Mean inverse distances in the exact ground state of masses 4/3, 1 and ∞ and charges −1, −1 and 2

In the 3D continuum (ħ = 1), three particles with masses 4/3, 1 and ∞ and charges −1, −1 and 2 have
H = 3p₁²/8 + p₂²/2 + 1/r₁₂ − 2/r₁₃ − 2/r₂₃.
E is the bottom of the spectrum, with particle 3 fixed. Bound ⟨1/r₁₂⟩ and ⟨1/r₂₃⟩ in the ground state.

Final and intermediate bounds are rounded outwards (lower ones down, upper ones up), with their coefficients rounded in the safe direction and ⟨r₁₂⟩ up. Percentages come from the printed numbers.

1. A trial state. Any state's mean energy bounds E from above. Put r₁₂ = x + y, r₁₃ = x + z, r₂₃ = y + z, with volume r₁₂r₁₃r₂₃ dx dy dz. For the weight exp(−αx − βy − γz), let Π = αβγ. In units of 1/Π³, the overlap (the integral of 1) is 2(α + β + γ)(αβ + αγ + βγ) − 4Π, and the integral of 1/r₁₂ is 2α²β² + (α + β + γ)Π. By parts, ψ = e^(−F) has ⟨p²⟩ = ⟨∇²F⟩/2. Take ψ = exp(r₁₂/2 − 7r₁₃/2 − 5r₂₃/2).
ψ² has (α, β, γ) = (6, 4, 12), Π = 288 and overlap 2·22·144 − 4·288 = 5184. 1/r₁₂ gives 2·24² + 6336 = 7488, 1/r₁₃ gives 2·72² + 6336 = 16704 and 1/r₂₃ gives 2·48² + 6336 = 10944.
Then p₁² gives −(1/2)·7488 + (7/2)·16704 = 54720 and p₂² gives −(1/2)·7488 + (5/2)·10944 = 23616. The kinetic energy is (3/8)·54720 + (1/2)·23616 = 32328 and the net attraction is −7488 + 2·16704 + 2·10944 = 47808.
Multiplying the exponents by λ gives ⟨H⟩ ≤ 6.2362λ² − 9.2222λ. At λ ≈ 0.7394, E ≤ −9.2222²/(4·6.2362) ≤ −3.409. That's below the threshold −8/3, so a ground state exists.

2. Bazley's bound. Without 1/r₁₂ the ground state is exp(−8r₁₃/3 − 2r₂₃), at −8/3 − 2 = −14/3, and the next level is 3/2 higher. The bare ground state has ⟨r₁₂⟩ = 3/(16/3) + 3/4 − (3·(8/3)² + 7·(8/3)·2 + 3·2²)/(2·(14/3)³) ≤ 0.9649, so by Cauchy–Schwarz 1/r₁₂ is at least 1/0.9649 times its projector. That lifts this one state and leaves the next level where it is.
E ≥ −14/3 + min(1/0.9649, 3/2) ≥ −3.631.

3. Varying the repulsion. The ground state is a trial state for H + s/r₁₂, so a lower bound L on that gives s⟨1/r₁₂⟩ ≥ L + 3.409.
s = −1: L = −14/3 ≥ −4.667, so ⟨1/r₁₂⟩ ≤ 1.26.
s = −0.5: L = −14/3 + min((1/2)/0.9649, 3/2) ≥ −4.149, so ⟨1/r₁₂⟩ ≤ 1.48.
s = 0.2: L = −14/3 + min(1.2/0.9649, 3/2) ≥ −3.424, so ⟨1/r₁₂⟩ ≥ −0.075.
s = 0.4: L = −14/3 + min(1.4/0.9649, 3/2) ≥ −3.216, so ⟨1/r₁₂⟩ ≥ 0.482.
s = 1.1: L = −14/3 + min(2.1/0.9649, 3/2) ≥ −3.167, so ⟨1/r₁₂⟩ ≥ 0.22.

4. Varying particle 2's attraction. The same works for H + s/r₂₃. For 1s exponents a and b, ⟨r₁₂⟩ = 3/(2a) + 3/(2b) − (3a² + 7ab + 3b²)/(2(a + b)³).
s = −1: the exponent becomes 3 and ⟨r₁₂⟩ ≤ 0.7759; L = −8/3 − 3²/2 + min(1/0.7759, 2) ≥ −5.878, so ⟨1/r₂₃⟩ ≤ 2.47.
s = −0.7: the exponent becomes 2.7 and ⟨r₁₂⟩ ≤ 0.8153; L = −8/3 − 2.7²/2 + min(1/0.8153, 2) ≥ −5.086, so ⟨1/r₂₃⟩ ≤ 2.40.
s = 0.7: the exponent becomes 1.3 and ⟨r₁₂⟩ ≤ 1.311; L = −8/3 − 1.3²/2 + min(1/1.311, 0.63375) ≥ −2.878, so ⟨1/r₂₃⟩ ≥ 0.758.

5. The virial theorem. The kinetic energy is T = −E ≥ 3.409, and dilating the bare bound −14/3 limits the attraction to 2√((14/3)T). The repulsion is the attraction less 2T, and that limit falls for T > 7/6, so ⟨1/r₁₂⟩ ≤ 2(√((14/3)·3.409) − 3.409) ≤ 1.16.

Result: 0.482 ≤ ⟨1/r₁₂⟩ ≤ 1.16 and 0.758 ≤ ⟨1/r₂₃⟩ ≤ 2.40. The trial state has 1.07 and 1.56, and the widths are 63.4% and 105% of those, against 6.5% for the energy. A large basis gives 1.05 and 1.52 (uncertified).

Second case. Three particles with masses 4/3, 1 and ∞ and charges −3/4, −1 and 2 have
H = 3p₁²/8 + p₂²/2 + 3/(4r₁₂) − 3/(2r₁₃) − 2/r₂₃.

1. A trial state. Take ψ = exp(r₁₂/2 − 3r₁₃ − 3r₂₃).
ψ² has (α, β, γ) = (5, 5, 12), Π = 300 and overlap 2·22·145 − 4·300 = 5180. 1/r₁₂ gives 2·25² + 6600 = 7850, 1/r₁₃ gives 2·60² + 6600 = 13800 and 1/r₂₃ gives 2·60² + 6600 = 13800.
Then p₁² gives −(1/2)·7850 + 3·13800 = 37475 and p₂² gives −(1/2)·7850 + 3·13800 = 37475. The kinetic energy is (3/8)·37475 + (1/2)·37475 = 262325/8 and the net attraction is −(3/4)·7850 + (3/2)·13800 + 2·13800 = 84825/2.
Multiplying the exponents by λ gives ⟨H⟩ ≤ 6.33024λ² − 8.18774λ. At λ ≈ 0.6467, E ≤ −8.18774²/(4·6.33024) ≤ −2.6475. That's below the threshold −2, so a ground state exists.

2. Bazley's bound. Without 3/(4r₁₂) the ground state is exp(−2r₁₃ − 2r₂₃), at −3/2 − 2 = −7/2, and the next level is 9/8 higher. The bare ground state has ⟨r₁₂⟩ = 35/(16·2) = 35/32, so by Cauchy–Schwarz 3/(4r₁₂) is at least (3/4)/(35/32) times its projector.
E ≥ −7/2 + min((3/4)/(35/32), 9/8) = −197/70 ≥ −2.8143.

3. Varying the repulsion. The ground state is a trial state for H + s/r₁₂, so a lower bound L on that gives s⟨1/r₁₂⟩ ≥ L + 2.6475.
s = −0.75: L = −7/2 = −3.5, so ⟨1/r₁₂⟩ ≤ 1.14.
s = −0.375: L = −7/2 + min((3/8)/1.094, 9/8) ≥ −3.1573, so ⟨1/r₁₂⟩ ≤ 1.36.
s = 0.22: L = −7/2 + min(0.97/1.094, 9/8) ≥ −2.6134, so ⟨1/r₁₂⟩ ≥ 0.155.
s = 0.45: L = −7/2 + min(1.2/1.094, 9/8) ≥ −2.4032, so ⟨1/r₁₂⟩ ≥ 0.542.
s = 1.05: L = −7/2 + min(1.8/1.094, 9/8) = −2.375, so ⟨1/r₁₂⟩ ≥ 0.259.

4. Varying particle 2's attraction. The same works for H + s/r₂₃.
s = −1: the exponent becomes 3 and ⟨r₁₂⟩ ≤ 0.926; L = −3/2 − 3²/2 + min((3/4)/0.926, 1.125) ≥ −5.1901, so ⟨1/r₂₃⟩ ≤ 2.55.
s = −0.6: the exponent becomes 2.6 and ⟨r₁₂⟩ ≤ 0.9742; L = −3/2 − 2.6²/2 + min((3/4)/0.9742, 1.125) ≥ −4.1102, so ⟨1/r₂₃⟩ ≤ 2.44.
s = 0.6: the exponent becomes 1.4 and ⟨r₁₂⟩ ≤ 1.345; L = −3/2 − 1.4²/2 + min((3/4)/1.345, 0.735) ≥ −1.9224, so ⟨1/r₂₃⟩ ≥ 1.20.
s = 1: the exponent becomes 1 and ⟨r₁₂⟩ ≤ 1.713; L = −3/2 − 1²/2 + min((3/4)/1.713, 0.375) = −1.625, so ⟨1/r₂₃⟩ ≥ 1.02.

5. The virial theorem. The kinetic energy is T = −E ≥ 2.6475, and dilating the bare bound −7/2 limits the attraction to 2√((7/2)T). The repulsion is the attraction less 2T, and that limit falls for T > 7/8, so ⟨1/r₁₂⟩ ≤ 2(√((7/2)·2.6475) − 2.6475)/(3/4) ≤ 1.06.

Result: 0.542 ≤ ⟨1/r₁₂⟩ ≤ 1.06 and 1.20 ≤ ⟨1/r₂₃⟩ ≤ 2.44. The trial state has 0.980 and 1.72, and the widths are 52.9% and 72.1% of those, against 6.3% for the energy. A large basis gives 0.980 and 1.78 (uncertified).